Bounds on ground-state correlations in the extended Hubbard model on the stub chain at n = 8/9

Spin-½ electrons move on an infinite one-dimensional lattice with sites A, B and C in each cell. Each cell's bonds, with the far end's cell offset in brackets, are of two types:
  α (backbone): A–B, B–A(1), with t = 1, V = 0.5
  β (stubs): A–C, with t = 0.7, V = 0.35
Coordination numbers are 3 for A, 2 for B, and 1 for C.

  H = Σ_bonds [−t T_ij + V n_i n_j] + Σ_sites U d_i,

with T_ij = Σ_σ (c†_iσ c_jσ + h.c.), n_i = n_i↑ + n_i↓ and d_i = n_i↑ n_i↓. Here U = 1. There are n = 8/9 electrons per site, or 8/3 per cell, and e is the ground-state energy per site. What can be proved about ⟨d(A0)⟩ and ⟨n(B0)⟩ and about other local means, in any ground state averaged over the translations and point symmetries of H? Sites are named by position, so B1 is site B of cell 1.

Bounds and proved ranges are rounded outwards (lower ends down, upper ends up), and a tiny safety margin can shift even round values. Percentages and ratios come from the printed numbers.

Averaging also over spin rotations changes none of the means bounded here. The state's expectation values (moments) have the given density, and obey four more kinds of constraint. Minimizing and maximizing a mean over all symmetric moments that do so is a semidefinite program, whose dual certifies the range.

Positivity: ⟨O†O⟩ ≥ 0 for every O on one bond, and for all linear combinations of the following. Operators are taken from windows: those of radius 0 to 3, counted in bonds, around the sites A0 B0 hold 2, 5, 8 and 11 sites. The largest supplies c_i; b_i. That of radius 1 supplies S_i; {n_i, n_i²}; c_i c_i; c†_i c_j; c_i c_j; ñ_i c_j; S_i c_j; c†_i c_j c_j; S_i S_j; S_i c_l; ñ_i c_l. Here a pair i, j is a bond; l is two bonds from i; ñ_i = n_i − 1; b_iσ = (2n_i,−σ − 1)c_iσ; S is the spin. Adjoints and all spin components are included. These involve 747 moments and give e ≥ −0.5966.

Energy: a ground state lies below every trial state. Uncorrelated sites, filled at random so as to minimize just the on-site terms, have energy 16/45. A Hartree–Fock state (local spins up to 0.33, a net spin of 0.11 per site) gives e ≤ −0.5612. Matrix-product states of bond dimension 16, 40 and 100 give e ≤ −0.5656, −0.5718 and −0.5729. So the moments' energy is held below −0.5729.

Stationarity: ⟨[H, O]⟩ = 0 for every number-conserving O. A search among O of low degree gave 27 independent equations with no new moments, raising the bound to −0.5958. Examples follow. We write X_ij = Σ_σ (c†_iσ c_jσ + h.c.) n_i,−σ.
O = Σ_σ c†_iσ c_jσ − h.c., with i = B1, j = A1, gives after merging equivalent terms
  −2⟨n(A1)⟩ + 2⟨n(B1)⟩ − 0.5⟨X(A1,B1)⟩ + 0.5⟨X(B1,A1)⟩ + 0.7⟨T(B1,C1)⟩ − ⟨T(A1,A2)⟩ + ⟨T(B0,B1)⟩ − 0.35⟨n(C1) T(A1,B1)⟩ + 0.5⟨n(A1) T(B1,A2)⟩ − 0.5⟨n(B0) T(A1,B1)⟩ = 0.
From the best trial state's unrounded means these terms are about −1.63, 1.60, −0.22, 0.21, 0.11, −0.15, 0.43, −0.39, 0.42 and −0.38, which cancel to two decimals. Without stationarity, the moments found at the lowest and highest ⟨d(A0)⟩ make it 0.61 and −0.60.
O = Σ_σ c†_iσ c_jσ − h.c., with i = C0, j = A0, gives after merging equivalent terms
  −1.4⟨n(A0)⟩ + 1.4⟨n(C0)⟩ − 0.65⟨X(A0,C0)⟩ + 0.65⟨X(C0,A0)⟩ + 2⟨T(B0,C0)⟩ − ⟨n(B0) T(A0,C0)⟩ = 0.
From the best trial state's unrounded means these terms are about −1.141, 1.475, −0.262, 0.355, 0.325 and −0.752, which cancel to three decimals. Without stationarity, the moments found at the lowest and highest ⟨d(A0)⟩ make it 0.47 and −0.55.

Stability: the state is a ground state of H − μN for some chemical potential μ, so ⟨O†[H − μN, O]⟩ ≥ 0. This is imposed for linear combinations of one-site operators from the window of radius 1. Since μ is unknown, they have to conserve N. For Hermitian O it is the sum rule ⟨[O, [H, O]]⟩ ≥ 0:
  O = d(A0) gives 2⟨X(A0,B0)⟩ + 0.7⟨X(A0,C0)⟩ ≥ 0;
  O = n(A0) gives 2⟨T(A0,B0)⟩ + 0.7⟨T(A0,C0)⟩ ≥ 0.

The table has the proved ranges as constraints are added, and then as some are weakened again.
constraints | ⟨d(A0)⟩ | ⟨n(B0)⟩ | seconds
single bonds and energy | 0.000 to 0.813 | 0.172 to 1.826 | 0.1
positivity and energy | 0.066 to 0.276 | 0.580 to 1.044 | 3
+ stationarity | 0.117 to 0.200 | 0.675 to 0.949 | 3
+ stability | 0.117 to 0.200 | 0.675 to 0.949 | 3
all four, with the mean-field ceiling −0.5612 | 0.106 to 0.215 | 0.651 to 0.995 | 3
no energy ceiling | 0.000 to 0.720 | 0.193 to 1.599 | 2
no energy ceiling and no stability | 0.000 to 0.724 | 0.186 to 1.631 | 2
For ⟨d(A0)⟩, stationarity narrows the range by 60%. With no ceiling it is 8.7 times as wide. For ⟨n(B0)⟩, stationarity narrows the range by 41%. With no ceiling it is 5.1 times as wide.

With all constraints, and P_ij = c†_i↑ c†_i↓ c_j↓ c_j↑ + h.c., the proved ranges are these, beside uncertified values.
mean | bonds apart | proved range | best trial state | mean field
⟨n(B0)⟩ | 0 | 0.675 to 0.949 | 0.798 | 0.780
⟨n(C0)⟩ | 0 | 0.940 to 1.152 | 1.053 | 1.062
⟨n(A0)⟩ | 0 | 0.729 to 0.890 | 0.815 | 0.825
⟨d(A0)⟩ | 0 | 0.117 to 0.200 | 0.156 | 0.169
⟨d(C0)⟩ | 0 | 0.053 to 0.241 | 0.147 | 0.176
⟨d(B0)⟩ | 0 | 0.077 to 0.217 | 0.138 | 0.150
⟨T(A0,B0)⟩ | 1 | 1.013 to 1.187 | 1.098 | 1.105
⟨T(A0,C0)⟩ | 1 | 0.672 to 1.206 | 1.001 | 1.029
⟨S(A0)·S(C0)⟩ | 1 | −0.207 to −0.039 | −0.128 | −0.110
⟨S(A0)·S(B0)⟩ | 1 | −0.175 to −0.085 | −0.126 | −0.116
⟨S(B0)·S(C0)⟩ | 2 | −0.183 to 0.108 | 0.024 | 0.015
⟨S(B0)·S(B1)⟩ | 2 | −0.187 to 0.083 | −0.018 | −0.018
⟨n(A0) n(C0)⟩ | 1 | 0.597 to 0.834 | 0.734 | 0.743
⟨n(A0) n(B0)⟩ | 1 | 0.385 to 0.569 | 0.480 | 0.491
⟨n(A0) n(A1)⟩ | 2 | 0.494 to 0.864 | 0.679 | 0.677
⟨P(A0,B0)⟩ | 1 | 0.074 to 0.210 | 0.135 | 0.153

The sign of the spin correlation is antiferromagnetic for ⟨S(A0)·S(C0)⟩ and ⟨S(A0)·S(B0)⟩, and left open for ⟨S(B0)·S(C0)⟩ and ⟨S(B0)·S(B1)⟩. The ranges prove, for instance, ⟨n(C0)⟩ > ⟨n(A0)⟩ and ⟨n(A0) n(C0)⟩ > ⟨n(A0) n(B0)⟩. They exclude none of the mean-field values. The energy itself is known to 2.5% of the 0.9285 gained over the uncorrelated sites: −0.5958 ≤ e ≤ −0.5729.